Weighted clusters for the mixed-field Ising antiferromagnet on the square-octagon lattice with centred octagons, J = (1, 1, 1), g = 3, h = 1.2

Spins 1/2 with Pauli matrices X, Y, Z sit on the infinite square-octagon lattice with centred octagons. Its 2D cell has five sites (A, B1 to B4), and B4(1,0) is B4 shifted by (1,0) cells. Each cell's 14 bonds form three symmetry classes:
class 1, J₁ = 1: B1–B2, B1–B4(1,0), B2–B3(0,1), B3–B4(1,−1) (making squares)
class 2, J₂ = 1: B1–B3, B2–B4 (making dimers)
class 3, J₃ = 1: A–B1, A–B1(−1,0), A–B2, A–B2(0,−1), A–B3, A–B3(−1,0), A–B4, A–B4(0,−1) (spokes, making a connected net)
H = Σ J ZᵢZⱼ − h Σ Xᵢ − g Σ Zᵢ counts each bond once, with g = 3 and h = 1.2. Bound the ground-state energy per site, e.

Bounds are rounded outwards (lower ones down, upper ones up). Gaps and percentages come from the printed numbers.

Let z₁, z₂, z₃ be the means of ⟨ZZ⟩ over each class, x(A), x(B) those of ⟨X⟩ over each letter's sites and m(A), m(B) those of ⟨Z⟩ over each letter's sites. Then e = 0.8 z₁ + 0.4 z₂ + 1.6 z₃ − 0.24 x(A) − 0.96 x(B) − 0.6 m(A) − 2.4 m(B). A site's X term anticommutes with its half of its bonds plus its Z term, of norm 7 at an A site and 5.5 at a B site. Their squares add, so e ≥ −(1/5)√(1.2² + 7²) − (4/5)√(1.2² + 5.5²) ≥ −5.9240.

Any state bounds e from above. These repeat a unit along the given cell vectors, perhaps with commuting or disjoint gates on top, so that interval arithmetic can evaluate them on the infinite lattice.
optimized unit | repeated by | e ≤
five unentangled spins | (1,0) (0,1) | −2.4816
five spins with 14 commuting gates exp(−iθSᶻSᶻ), one a bond, in local axes | (1,0) (0,1) | −2.4890
one 15-site cluster | (1,1) (1,−2) | −2.4869
one 15-site cluster joined by three 4-site and one 3-site gate | (1,1) (1,−2) | −2.4889

For Anderson's cluster bound, spread one cell's total couplings, 4 for z₁, 2 for z₂, 8 for z₃, −1.2 for x(A), −4.8 for x(B), −3 for m(A) and −12 for m(B), over the matching terms in a cluster, to make an operator W. Averaged over its symmetry copies, ⟨W⟩ = 5e in the ground state, so e ≥ λ/5 for its lowest eigenvalue λ. The weights can be tuned, and other terms added with weights that cancel over equivalent places, since neither changes that average. These are five of 36 clusters tried with tuned weights, each the best trade-off of bound and simplicity in its size range, except III, picked as a weaker contrast:
I, B1 with its five neighbours: B1, B3, A, A(1,0), B2, B4(1,0)
II, a class-2 bond with its six neighbours: B1, B3, A, A(1,0), B2, B2(0,−1), B4(1,0), B4(1,−1)
III, a class-1 bond with six of its seven neighbours: B1, B2, B3(0,1), B4(1,0), A(1,0), A(0,1), B3, B4
IV, a triangle with seven of its nine neighbours and one further site: A, B1, B3, A(1,0), B1(−1,0), B3(−1,0), A(−1,0), B2, B2(0,−1), B4, B4(0,−1)
V, a class-1 square with its eight neighbours: B1, B2, B3(0,1), B4(1,0), A, A(1,0), A(0,1), A(1,1), B3, B4, B1(0,1), B2(1,0)

The table has certified lower bounds on e, with the number of free weights in brackets. The gap is from a row's best bound to the best trial state's energy, relative to that energy's magnitude, 2.4890.
cluster | sites | bonds by class | equal weights | tuned weights | added pair terms | added three-site terms | gap | seconds
I | 6 | 2+1+6 | −2.8136 | −2.4949 (6) | −2.4937 (16) | −2.4933 (34) | 0.17% | 0.2
II | 8 | 4+1+8 | −2.6328 | −2.4926 (3) | −2.4924 (8) | −2.4924 (12) | 0.14% | 0.3
III | 8 | 4+2+6 | −2.5865 | −2.5107 (8) | −2.4975 (35) | −2.4971 (139) | 0.33% | 7
IV | 11 | 4+4+12 | −2.6121 | −2.4920 (7) | −2.4918 (34) | not run | 0.11% | 3
V | 12 | 4+4+16 | −2.6539 | −2.4923 (3) | −2.4921 (8) | not run | 0.12% | 5
On IV, tuned weights close 98% of the gap from −2.6121 and added pair terms 0.16%.

Number the sites of I from 1 to 6. Each row's terms share its weight evenly.
for | terms | equal weight | mean in a ground state of that W | tuned weight
z₁ | 1–5, 1–6 | 4 | −0.774 | 4
z₂ | 1–2 | 2 | −0.757 | 2
z₃ | 1–3, 1–4 | 8/3 | −0.241 | 5.3
z₃ | 2–3, 2–4 | 8/3 | 0.082 | 1.5
z₃ | 3–5, 4–6 | 8/3 | 0.096 | 1.2
x(A) | 3, 4 | −1.2 | 0.948 | −1.2
x(B) | 1 | −1.2 | 0.492 | −4.2
x(B) | 2 | −1.2 | 0.312 | −0.5
x(B) | 5, 6 | −2.4 | 0.284 | −0.1
m(A) | 3, 4 | −3 | 0.113 | −3
m(B) | 1 | −3 | −0.798 | −7.9
m(B) | 2 | −3 | 0.943 | −1.3
m(B) | 5, 6 | −6 | 0.955 | −2.8
Equal weights let m(B) be −0.798 on site 1 but 0.955 on the equivalent site 5. Tuning gives these two terms the weights −7.9 and −1.4, and both means become 0.857 in a mixture of the tuned W's lowest states. With these rounded weights, interval Cholesky factorization proves W ≥ −12.4787, so e ≥ −2.4958. The table's −2.4949 comes from a separate certificate, with the weights tuned to seven decimals.

The best lower bound is the table's entry for IV with added pair terms, whose certificate isn't printed. So −2.4918 ≤ e ≤ −2.4890, which is 0.0074 to 0.0102 below the unentangled state's −2.4816. Diagonalizing 10 sites with periods (1,1) (1,−1) gives an uncertified −2.4894.
uncertified mean | optimum of cluster IV | best trial state | difference × coefficient in e
z₁ | 0.7382 | 0.7530 | 0.0118
z₂ | 0.7422 | 0.7532 | 0.0044
z₃ | −0.8237 | −0.8307 | −0.0112
x(A) | 0.3172 | 0.3102 | 0.0017
x(B) | 0.4921 | 0.4846 | 0.0072
m(A) | −0.9436 | −0.9475 | 0.0023
m(B) | 0.8662 | 0.8719 | −0.0137
The last column adds up to 0.0025, which differs from cluster IV's gap of 0.0028 owing to rounding.

Retuning cluster IV, without added terms, at other values of h gives these bounds, beside some of its uncertified means:
h | e ≥ | x(A) | x(B)
0.45 | −2.2439 | 0.09 | 0.22
0.7 | −2.3042 | 0.16 | 0.32
0.95 | −2.3876 | 0.23 | 0.41
1.45 | −2.6163 | 0.42 | 0.56
1.7 | −2.7597 | 0.54 | 0.63
2.2 | −3.1009 | 0.76 | 0.74
Used as a trial state at another h, the original ground state has energy e + (−0.2 x(A) − 0.8 x(B))(h − 1.2), which can't be below that row's bound. Since e ≤ −2.4890, h = 1.45 gives 0.2 x(A) + 0.8 x(B) ≤ (−2.6163 + 2.4890)/(−0.25) ≤ 0.510 and h = 0.95 gives 0.2 x(A) + 0.8 x(B) ≥ (−2.3876 + 2.4890)/0.25 ≥ 0.405.